Two atoms in a one-dimensional trap with a point barrier

Atoms A and B of masses 1 and 2 move on a continuous line, each in a harmonic trap with ħ = ω = 1, at whose centre sits a fixed point barrier C. Pairs repel by gδ(x − x′), with g(AB) = 2, g(AC) = 1 and g(BC) = 1. E is the third level of odd parity.

Bounds are rounded outwards (lower ones down, upper ones up). Gaps come from the printed numbers.

In mass-scaled coordinates this is a plane oscillator, where a pair of reduced mass μ makes a δ line of strength γ = g√μ: 2√(2/3) = 1.6330 for AB, 1√1 = 1.0000 for AC and 1√2 = 1.4142 for BC. Each ordering fills a wedge of angle φ, with cos²φ = (2/3) × 1/1² = 2/3 (35.264°) for BAC, cos²φ = (2/3) × 2/2² = 1/3 (54.736°) for ABC and φ = 90° for ACB. Free levels are 2, 2, 4, 4, 4, 4, 6, 6, …, and hard cores on all three pairs give 3 + 180°/90.000° in ACB, so 4 ≤ E ≤ 5.

Weinstein weakens each line by letting it act on only n Hermite modes. With G their free resolvent, each negative eigenvalue of 1/γ + G(ε) is a level lifted above ε. One mode for each line lifts this level by less than 0.01.

Rayleigh–Ritz with polynomials in each wedge's polar coordinates gives upper bounds. Gaps are relative to the shift from 4, about 0.280.
n | trial functions | lower | upper | gap | time
1 | hard cores | 4.00 | 5.00 | 357% | 0.13 s
2 | 18 | 4.27 | 4.51 | 86% | 0.16 s
4 | 60 | 4.27962 | 4.28000 | 0.14% | 0.21 s
8 | 126 | 4.2796390 | 4.2796417 | 0.00096% | 0.32 s
16 | 270 | 4.27964069 | 4.27964102 | 0.00012% | 0.70 s
So 4.27964069 ≤ E ≤ 4.27964102. Eight modes give 4.254 without AB (whose trial ⟨V⟩ is 0.004), 4.019 without AC (whose trial ⟨V⟩ is 0.222) and 4.069 without BC (whose trial ⟨V⟩ is 0.013).

The same methods enclose the other low levels of this symmetry.
level | free | bounds (lower at n = 8) | all cores hard
lowest | 2 | [2.446961, 2.446964] | 1 + 180°/90.000° ≈ 3.000 in ACB
second | 2 | [3.084022, 3.084072] | 1 + 180°/54.736° ≈ 4.289 in ABC
fourth | 4 | [4.404114, 4.404119] | 1 + 360°/90.000° ≈ 5.000 in ACB
fifth | 4 | [4.725588, 4.725593] | 1 + 180°/35.264° ≈ 6.104 in BAC
sixth | 4 | [4.98707, 4.98725] | 3 + 180°/54.736° ≈ 6.289 in ABC

Scaling all couplings:
g(AB), g(AC), g(BC) | lower at n = 16 | upper
0.2, 0.1, 0.1 | 4.0313964 | 4.0313965
1, 0.5, 0.5 | 4.1498304 | 4.1498306
4, 2, 2 | 4.4788298 | 4.4788309
20, 10, 10 | 4.8744298 | 4.8744311